Magnetization curves of an Ising model on the fcc lattice, with J₁ and J₄

The infinite fcc lattice consists of the integer points (x, y, z) with x + y + z even, with metric R² = x² + y² + z². Each site has a spin σ = ±1, and H = Σ J σᵢσⱼ, counting each pair once, with couplings labelled by symmetry class.

class | R² | example | pairs per site
1 | 2 | (0,0,0) to (1,1,0) | 6
4 | 8 | (0,0,0) to (2,2,0) | 6

Bound the least energy per site E₀ at each magnetization M from 0 to 1, for (J₁, J₄) = (6, 1), (20, 21) and (5, 2).

With spatial averages M = ⟨σ⟩ and C = ⟨σᵢσⱼ⟩, the energy per site is E = 6J₁C₁ + 6J₄C₄. An inequality that holds in every state of a small cluster can be averaged over all the cluster's symmetry images. That makes it a linear constraint on these moments in any configuration, periodic or not. Below, a, b, c, … are the values on a cluster's sites, in order, and brackets give the classes of their pairs. Coexisting domains of two structures attain the chord between their points (M, E). Kanamori's method proves a chord to be E₀ by writing E minus the chord as a sum of nonnegative terms.

For (6, 1), E = 36C₁ + 6C₄. A search of periodic cells suggests these structures, with moments (M, C₁, C₄):
I: σ = −1 only where 2x + z ≡ 0, 1 mod 4 (4-site cell, chalcopyrite-like order); (0, −1/3, −1/3); E = −14
II: σ = −1 only where x − z ≡ 0 mod 3 (3-site cell); (1/3, −1/9, −1/9); E = −14/3
III: σ = −1 only where x + 2z ≡ 0, 3 mod 7 (7-site cell); (3/7, −1/21, 1/21); E = −10/7
IV: σ = −1 only where 2x + z ≡ 0 mod 4 (4-site cell, D0₂₂ order); (1/2, 0, 1/3); E = 2
V: σ = −1 only where 2x + z ≡ 0 mod 5 (5-site cell, D1ₐ order); (3/5, 1/5, 1/5); E = 42/5
VI: σ = +1 everywhere; (1, 1, 1); E = 42

On the regular tetrahedron a (0,0,0), b (2,2,0), c (2,0,2), d (0,2,2) [all pairs in class 4], ⟨(a+b+c+d−1)²⟩ = 5 − 8M + 12C₄ ≥ 1, as the sum is odd, so L₁ = 1 − 2M + 3C₄ ≥ 0.
On the regular tetrahedron a (0,0,0), b (1,1,0), c (1,0,1), d (0,1,1) [all pairs in class 1], ⟨(a+b+c+d−1)²⟩ = 5 − 8M + 12C₁ ≥ 1, so L₂ = 1 − 2M + 3C₁ ≥ 0.
Chord I–II is exact, as E − (28M − 14) = 2L₁ + 12L₂ ≥ 0.
On a cluster of 14 sites, optimized weights (not listed), checked on all 2¹⁴ states, give L₃ = 26 − 57M + 42C₁ + 9C₄ ≥ 0.
Chord II–III is not proved: E − (34M − 376/23) = (28/23)L₁ + (192/23)L₂ + (6/23)L₃ ≥ 0 falls 8/23 short, at moments (9/23, −5/69, −5/69) for which no structure was found.
On a (2,0,0), b (1,1,0), c (0,2,0), d (1,0,1), e (0,1,1), f (0,0,2), g (2,2,2), add these lines, whose means follow the arrows:
  g − 3(a + c + f) − 4(b + d + e) → −20M
  2(bd + be + de) + ab + ad + bc + ce + df + ef → 12C₁
  ac + af + cf → 3C₄
  ae + bf + cd − (bg + dg + eg) → 0, in a further class 3, with R² = 6
Over 2⁷ states the least sum is −9, so L₄ = 9 − 20M + 12C₁ + 3C₄ ≥ 0.
Chord III–IV is exact, as E − (48M − 22) = 4L₂ + 2L₄ ≥ 0.
On (0,0,0), (1,1,0) [in class 1], L₅ = ⟨(1−a)(1−b)⟩ = 1 − 2M + C₁ ≥ 0.
Chord IV–V is exact, as E − (64M − 30) = 2L₄ + 12L₅ ≥ 0.
On (0,0,0), (2,2,0) [in class 4], L₆ = ⟨(1−a)(1−b)⟩ = 1 − 2M + C₄ ≥ 0.
Chord V–VI is exact, as E − (84M − 42) = 36L₅ + 6L₆ ≥ 0.

So in a field, with energy E − hM, M = 0 for 0 < h < 28, M = 1/2 for 48 < h < 64, M = 3/5 for 64 < h < 84 and M = 1 for h > 84. This leaves out the structures next to an unproved chord. A linear program at fixed M also bounds E₀, starting from the range that the one-site moment leaves each term alone (Fréchet's inequalities). The table gives its bound at the M of I, II, III, IV and V as larger clusters are admitted, and the worst gap there, relative to the 14 by which I beats a random arrangement with the same M, which has E = 0.

M | 0 | 1/3 | 3/7 | 1/2 | 3/5 | gap
each term alone (Fréchet) | −42 | −14 | −6 | 0 | 42/5 | 200%
plus L on ≤ 4 sites | −14 | −14/3 | −2 | 0 | 42/5 | 14%
plus L on ≤ 7 sites | −14 | −14/3 | −10/7 | 2 | 42/5 | 0
plus L on ≤ 14 sites | −14 | −14/3 | −10/7 | 2 | 42/5 | 0

For (20, 21), E = 120C₁ + 126C₄. The candidates are:
I: M = 0, E = −82
II: M = 1/3, E = −82/3
VII: σ = −1 only where 2y − z ≡ 0, 3 mod 8 (8-site cell); (1/2, 1/12, 0); E = 10
V: M = 3/5, E = 246/5
VI: M = 1, E = 246

Chord I–II is exact, as E − (164M − 82) = 42L₁ + 40L₂ ≥ 0.
Chord II–VII is not proved: E − (224M − 2426/23) = (786/23)L₁ + (80/23)L₂ + (60/23)L₃ ≥ 0 falls 80/23 short, at moments (9/23, −5/69, −5/69) for which no structure was found.
Chord VII–V is exact, as E − (392M − 186) = 10L₄ + 96L₆ ≥ 0.
Chord V–VI is exact, as E − (492M − 246) = 120L₅ + 126L₆ ≥ 0.
So M = 0 for 0 < h < 164, M = 3/5 for 392 < h < 492 and M = 1 for h > 492. This leaves out the structures next to an unproved chord. At M = 0 the linear program's bound, with Fréchet's inequalities always kept, drops from −82 to −166 without L₁ and −754/7 without L₂. No other single L matters there.

For (5, 2), E = 30C₁ + 12C₄. The candidates are:
I: M = 0, E = −14
II: M = 1/3, E = −14/3
III: M = 3/7, E = −6/7
VII: M = 1/2, E = 5/2
V: M = 3/5, E = 42/5
VI: M = 1, E = 42

Chord I–II is exact, as E − (28M − 14) = 4L₁ + 10L₂ ≥ 0.
Chord II–III is not proved: E − (40M − 430/23) = (56/23)L₁ + (62/23)L₂ + (12/23)L₃ ≥ 0 falls 16/23 short, at moments (9/23, −5/69, −5/69) for which no structure was found.
On a cluster of 19 sites, optimized weights (not listed), checked on all 2¹⁹ states, give L₇ = 70 − 155M + 102C₁ + 27C₄ ≥ 0.
Chord III–VII is not proved: E − (47M − 493/23) = (35/23)L₁ + (44/69)L₂ + (19/69)L₇ ≥ 0 falls 10/23 short.
Chord VII–V is exact, as E − (59M − 27) = (5/2)L₄ + (9/2)L₆ ≥ 0.
Chord V–VI is exact, as E − (84M − 42) = 30L₅ + 12L₆ ≥ 0.
So M = 0 for 0 < h < 28, M = 3/5 for 59 < h < 84 and M = 1 for h > 84. This leaves out the structures next to an unproved chord. At M = 0 the linear program's bound drops from −14 to −22 without L₁ and −143/7 without L₂. No other single L matters there.

The searches whose results were kept took 3 s.